Completing the square for a sextic single well

(a) A particle on the line has H = −d²/dx² + V with V = x⁶ + 4x (ħ²/2m = 1). E₀ is its lowest energy. Bound E₀ from below by factorizing H, and from above by a trial state.
(b) As in (a), with V = 2x⁶ + 4x.
(c) As in (a), with V = 9x⁶ + 4x.

Bounds are rounded outwards (lower ones down, upper ones up). Gaps, and the percentages by which bounds miss, come from the rounded numbers as printed.

(a) For real W(x), integrating ‖ψ′ + Wψ‖² by parts gives H = A†A + U, with A = d/dx + W and U = V + W′ − W². As A†A ≥ 0, E₀ ≥ inf U, and a number lies under U if the difference can be written with no negative term.

With W = ax³, U = (1 − a²)x⁶ + 3ax² + 4x, and inf U is largest near a = 1.00. For W = x³,
  W′ = 3x² and W² = x⁶
  U = 3x² + 4x
  U + 4/3 = 3x² + 4x + 4/3 = 3(x + 2/3)² ≥ 0
so E₀ ≥ −4/3 > −1.34.

With W = bx² + a, U = x⁶ − b²x⁴ − 2abx² + (2b + 4)x − a², and inf U is largest near a = 0.726 and b = −1.62. For W = 7/10 − 3x²/2,
  W′ = −3x and W² = 9x⁴/4 − 21x²/10 + 49/100
  U = x⁶ − 9x⁴/4 + 21x²/10 + x − 49/100
  U + 11/16 = x⁶ − 9x⁴/4 + 21x²/10 + x + 79/400 = (x + 1)²[(x² − x − 1/4)² + x²/4 + 117/1520] + (4/19)(x + 21/40)² ≥ 0
so E₀ ≥ −11/16 > −0.69.

Upper bound. The mean energy of any trial state is at least E₀. Take ψ = φ = e^(−3(x + 1/2)²/2), so that ψ′/φ = −3x − 3/2. Averaging over the normalized φ², x is Gaussian with mean −1/2 and variance 1/6, so ⟨x⟩ = −1/2, ⟨x²⟩ = 5/12 and ⟨x⁶⟩ = 319/576. Then
  kinetic = ⟨9x² + 9x + 9/4⟩ = 15/4 − 9/2 + 9/4 = 3/2
  potential = ⟨x⁶ + 4x⟩ = 319/576 − 2 = −833/576
and E₀ ≤ 3/2 − 833/576 = 31/576 < 0.06.

So −0.69 ≤ E₀ ≤ 0.06, a gap of 26% of the zero-point energy (2.90). Numerically (uncertified) E₀ ≈ −0.173. On the same scale the lower bounds −1.34 and −0.69 miss it by 40% and 18%, and the upper by 8.0%. In the numerical state, and for the last W, ⟨A†A⟩ makes up 45% of E₀ + 11/16 and ⟨U + 11/16⟩ the other 55%.

(b) With W = ax³, U = (2 − a²)x⁶ + 3ax² + 4x, and inf U is largest near a = 1.41. For W = 4x³/3,
  W′ = 4x² and W² = 16x⁶/9
  U = 2x⁶/9 + 4x² + 4x
  U + 1 = 2x⁶/9 + 4x² + 4x + 1 = 4(x + 1/2)² + 2x⁶/9 ≥ 0
so E₀ ≥ −1.

With W = bx² + a, U = 2x⁶ − b²x⁴ − 2abx² + (2b + 4)x − a², and inf U is largest near a = 0.484 and b = −1.91. For W = 1/2 − 2x²,
  W′ = −4x and W² = 4x⁴ − 2x² + 1/4
  U = 2x⁶ − 4x⁴ + 2x² − 1/4
  U + 1/4 = 2x⁶ − 4x⁴ + 2x² = 2x²(x² − 1)² ≥ 0
so E₀ ≥ −1/4 = −0.25.

With W = kx³ + bx + a, U = (2 − k²)x⁶ − 2bkx⁴ − 2akx³ + (3k − b²)x² + (4 − 2ab)x + b − a², and inf U is largest near a = 0.781, b = 1.20 and k = 1.03. For W = x³ + 6x/5 + 4/5,
  W′ = 3x² + 6/5 and W² = x⁶ + 12x⁴/5 + 8x³/5 + 36x²/25 + 48x/25 + 16/25
  U = x⁶ − 12x⁴/5 − 8x³/5 + 39x²/25 + 52x/25 + 14/25
  U + 2/25 = (x + 3/5)²[(x² − 3x/5 − 1)² + (8/25)(x − 49/40)² + 7/5000] + (34/625)(x + 7/5)² ≥ 0
so E₀ ≥ −2/25 = −0.08.

Upper bound. Take ψ = φ = e^(−3(x + 1/2)²/2), so that ψ′/φ = −3x − 3/2. Averaging over the normalized φ², x is Gaussian with mean −1/2 and variance 1/6, so ⟨x⟩ = −1/2, ⟨x²⟩ = 5/12 and ⟨x⁶⟩ = 319/576. Then
  kinetic = ⟨9x² + 9x + 9/4⟩ = 15/4 − 9/2 + 9/4 = 3/2
  potential = ⟨2x⁶ + 4x⟩ = 319/288 − 2 = −257/288
and E₀ ≤ 3/2 − 257/288 = 175/288 < 0.61.

So −0.08 ≤ E₀ ≤ 0.61, a gap of 23% of the zero-point energy (3.06). Numerically (uncertified) E₀ ≈ 0.380. On the same scale the lower bounds −1.00, −0.25 and −0.08 miss it by 45%, 21% and 15%, and the upper by 7.5%. In the numerical state, and for the last W, ⟨A†A⟩ makes up 8% of E₀ + 2/25 and ⟨U + 2/25⟩ the other 92%.

(c) With W = ax², U = 9x⁶ − a²x⁴ + (2a + 4)x, and inf U is largest near a = −2.00. For W = −2x²,
  W′ = −4x and W² = 4x⁴
  U = 9x⁶ − 4x⁴
  U + 1/8 = 9x⁶ − 4x⁴ + 1/8 = 9x²(x² − 1/3)² + 2(x² − 1/4)² ≥ 0
so E₀ ≥ −1/8 > −0.13.

With W = kx³ + bx + a, U = (9 − k²)x⁶ − 2bkx⁴ − 2akx³ + (3k − b²)x² + (4 − 2ab)x + b − a², and inf U is largest near a = 0.593, b = 1.81 and k = 2.04. For W = 2x³ + 9x/5 + 3/5,
  W′ = 6x² + 9/5 and W² = 4x⁶ + 36x⁴/5 + 12x³/5 + 81x²/25 + 54x/25 + 9/25
  U = 5x⁶ − 36x⁴/5 − 12x³/5 + 69x²/25 + 46x/25 + 36/25
  U − 28/25 = (x + 2/5)²[5(x² − 2x/5 − 7/12)² + (7/30)(x − 19/35)² + 113/1260] + (1/240)(x + 58/25)² ≥ 0
so E₀ ≥ 28/25 = 1.12.

Upper bound. Take ψ = φ = e^(−2(x + 1/4)²), so that ψ′/φ = −4x − 1. Averaging over the normalized φ², x is Gaussian with mean −1/4 and variance 1/8, so ⟨x⟩ = −1/4, ⟨x²⟩ = 3/16 and ⟨x⁶⟩ = 331/4096. Then
  kinetic = ⟨16x² + 8x + 1⟩ = 3 − 2 + 1 = 2
  potential = ⟨9x⁶ + 4x⟩ = 2979/4096 − 1 = −1117/4096
and E₀ ≤ 2 − 1117/4096 = 7075/4096 < 1.73.

So 1.12 ≤ E₀ ≤ 1.73, a gap of 18% of the zero-point energy (3.47). Numerically (uncertified) E₀ ≈ 1.490. On the same scale the lower bounds −0.13 and 1.12 miss it by 47% and 11%, and the upper by 6.9%. In the numerical state, and for the last W, ⟨A†A⟩ makes up 6% of E₀ − 28/25 and ⟨U − 28/25⟩ the other 94%.